Do 5gγ and 6hσ cross in LiH³⁺?

An electron in ℝ³ has H = −½Δ − 3/r_A − 1/r_B in atomic units, with A and B fixed R apart. In ξ = (r_A+r_B)/R and η = (r_B−r_A)/R, the level 5gγ has axial angular momentum m = 4, no node in ξ and no node in η, and 6hσ has m = 0, no node in ξ and 5 nodes in η (the names are those of the united atom). Are their energies E(R) ever equal?

Bounds are rounded outwards (lower ones down, upper ones up). The column "apart by at least" and the percentage come from the printed bounds.

5gγ starts from charge 4's 5g as −8/25 + 0.001552R². At large R, 5gγ becomes A's n = 5 parabolic state with n₁ = 0, n₂ = 0, at −9/50. There it is about −9/50 − 1/R.
6hσ starts from charge 4's 6h as −2/9 − 0.0003453R². The levels 1sσ, 2pσ, … differ only in η nodes and never cross. At large R the first 5 go to A's n = 1 to 4 and B's n = 1, so 6hσ ends at −9/50 on A, with n = 5 and parabolic numbers n₁ = 0, n₂ = 4. There it is about −9/50 − 1/R − 10/R².
These series put 5gγ lower at small R and 6hσ lower at large R.

With E = −2p²/R², 2r_Ar_B(H−E) is the sum of X = −∂(ξ²−1)∂ + m²/(ξ²−1) + p²(ξ²−1) − 4Rξ on ξ > 1 and Y = −∂(1−η²)∂ + m²/(1−η²) + p²(1−η²) − 2Rη on |η| < 1. 5gγ pairs X's lowest eigenvalue α with Y's lowest β, and 6hσ the lowest with the sixth. As α + β grows with p and vanishes at the level, a level is above a trial energy exactly when its α + β > 0 there. On Laguerre and Legendre series, X and Y are diagonal plus a sum of squares. Dropping the squares beyond a cut gives exact floors under α and β, and zeroing the coefficients beyond it gives ceilings.
At R = 7 and p = 2.5, 5gγ has α ≤ −27 and β ≤ 24, so α + β ≤ −3; 6hσ has α ≥ −33.0 and β ≥ 33.9, so α + β ≥ 0.9. So 5gγ < −2(2.5/7)² < 6hσ.
At R = 10 and p = 3.7, 5gγ has α ≥ −25.6 and β ≥ 27.7, so α + β ≥ 2.1; 6hσ has α ≤ −39.3 and β ≤ 38.5, so α + β ≤ −0.8. So 6hσ < −2(3.7/10)² < 5gγ.
Hence they cross between 7 and 10. At 10, cuts at N Laguerre and L Legendre terms give:
N | L | 6hσ | 5gγ | apart by at least | time
2 | 7 | [−0.400, −0.252] | [−0.263, −0.260] | overlap | 6 ms
3 | 9 | [−0.298, −0.285] | [−0.261, −0.260] | 0.024 | 6 ms
3 | 11 | [−0.2882, −0.2865] | [−0.2610, −0.2609] | 0.0255 | 7 ms

Bisecting [7, 10], with cuts that enclose each level to 1/30 of their difference before rounding:
R | 5gγ | 6hσ | lower | N, L (each the larger of the two levels')
8 | [−0.273, −0.272] | [−0.256, −0.255] | 5gγ | 4, 10
9 | [−0.2666, −0.2665] | [−0.2702, −0.2700] | 6hσ | 4, 11
8.5 | [−0.2698, −0.2695] | [−0.2625, −0.2623] | 5gγ | 4, 11
8.8 | [−0.26776, −0.26773] | [−0.26689, −0.26688] | 5gγ | 5, 12
8.9 | [−0.2672, −0.2671] | [−0.2685, −0.2684] | 6hσ | 5, 11
8.85 | [−0.26744, −0.26743] | [−0.26767, −0.26766] | 6hσ | 5, 12
8.82 | [−0.26762, −0.26761] | [−0.26720, −0.26719] | 5gγ | 5, 12
8.84 | [−0.2674952, −0.2674951] | [−0.2675050, −0.2675047] | 6hσ | 5, 13
A crossing lies in [8.82, 8.84], a range of 0.23%. The product RE falls as R grows, by the virial theorem, so the energy there is between 8.84×(−0.2675)/8.82 ≥ −0.2682 and 8.82×(−0.26761)/8.84 ≤ −0.2670, using long cuts for 5gγ's floor at 8.84 and its ceiling at 8.82.

There, uncertified, 5gγ has kinetic energy 0.215, ⟨ξ⟩ = 2.03 and ⟨η⟩ = 0.34 in its eigenfunctions of X and Y, and 6hσ has 0.406, 1.51 and −0.14, so the slopes differ by 0.191/8.82 ≈ 0.022.

Since RE falls, on a stretch [x, y] the difference 5gγ − 6hσ is at least (y × 5gγ's floor at y − x × 6hσ's ceiling at x)/y:
on [14, 20], (14×0.327 − 20×0.227)/20 ≥ 0.00190;
on [11.5, 14], (11.5×0.309 − 14×0.244)/14 ≥ 0.00982;
on [10.4, 11.5], (10.4×0.293 − 11.5×0.254)/11.5 ≥ 0.0109;
on [10, 10.4], (10×0.286 − 10.4×0.259)/10.4 ≥ 0.0160.
That excludes a crossing from 10 to 20.